Two electrons in a quartic double well, in one dimension

Two electrons (ħ = m = 1) move in the continuum on the whole line, in the potential v(x) = 0.02x⁴ − 0.16x². They have the softened Coulomb repulsion w(r) = 1/√(r² + 0.0625). E is the lowest singlet, and E′ the lowest triplet.

Bounds, including those on v, orbital energies and Onsager's cost, are rounded outwards (lower ones down, upper ones up); a tiny safety margin can shift even round values. Gaps come from the printed numbers.

Cutting the line at ±6 with Neumann conditions can only lower E, and v ≥ 20.159 outside. With one or two electrons out there, their repulsion dropped and the rest bounded as below, the energy is at least −0.064 + 20.159 = 20.095 or 2 × 20.159 = 40.318. So a lower bound for |x| < 6 holds on the whole line, up to 20.095.

Inside the cuts, orbitals 1 to 3 have energies of at least −0.064, 0.129, 0.637. Dropping w gives E ≥ −2 × 0.064 = −0.128.

Onsager: w is positive definite, so the two electrons with countercharges 0.4 and 0.4 at −1.75 and 1.75 have energy ≥ 0, self-terms included. In place of their repulsion, v gains 0.4w(|x + 1.75|) + 0.4w(|x − 1.75|), at a cost of ½(2 + 0.4² + 0.4²)w(0) + 0.16w(3.5) ≤ 4.686. The new levels inside the cuts give E ≥ 2 × 0.676 − 4.686 = −3.334, worse than dropping w.

A preliminary trial state gives E ≤ 0.41. Bazley's inequality w ≥ P[P(w + c)⁻¹P]⁻¹P − c holds for any projection P and shift c > 0. If P keeps the orbital products with energy under the cutoff 0.41 + c, all others stay at or above 0.41, and a finite matrix gives the bound. For the orbitals (1,1) alone, ⟨w⟩ ≈ 1.051 would become 1/0.7025 − 0.7 ≈ 0.723 at c = 0.7. The cutoff 1.11 keeps five singlets and gives 0.400. The best trial state's main configurations in the first eight orbitals have these uncertified weights.
orbitals | energy | in that matrix's lowest state | in the best trial state
(1,1) | −2 × 0.064 = −0.128 | 0.6042 | 0.5898
(2,2) | 2 × 0.129 = 0.258 | 0.3229 | 0.3329
(1,3) | −0.064 + 0.637 = 0.573 | 0.0729 | 0.0761
(3,3) | 2 × 0.637 = 1.274 | left out | 0.0009
all others | – | under 0.0005 | 0.0003

Rayleigh–Ritz with walls at ±6 gives upper bounds, and gaps are relative to w's effect, 0.530.
c | cutoff | Neumann states | lower | upper | gap | time
0.7 | 1.11 | 5 | 0.4006 | 0.4050 | 0.83% | 40 ms
3 | 3.41 | 18 | 0.40203 | 0.40295 | 0.17% | 50 ms
7 | 7.41 | 45 | 0.40232 | 0.40256 | 0.045% | 50 ms
15 | 15.41 | 117 | 0.402402 | 0.402462 | 0.011% | 80 ms
30 | 30.41 | 288 | 0.402419 | 0.402433 | 0.0026% | 0.18 s
At the fixed cutoff 15.41, c = 0.75 gives 0.402104, c = 7.5 gives 0.402358, c = 15 gives 0.402402 and c = 16.5 gives only the omitted states' 15.41 − 16.5 = −1.09. Altogether 0.402419 ≤ E ≤ 0.402433.

The same method encloses the other state.
state | bound without w (inside the cuts) | main orbitals and weight | lower | upper | minus E
lowest triplet | 0.065 | (1,2), 96% | 0.413684 | 0.413703 | [0.011251, 0.011284]

Other repulsions give:
w | E | E′ − E
0.1/√(r² + 0.0625) | [−0.03231, −0.03229] | [0.13571, 0.13574]
0.25/√(r² + 0.0625) | [0.07740, 0.07742] | [0.08126, 0.08129]
0.5/√(r² + 0.0625) | [0.20913, 0.20916] | [0.03804, 0.03809]
1.5/√(r² + 0.0625) | [0.56557, 0.56559] | [0.00415, 0.00418]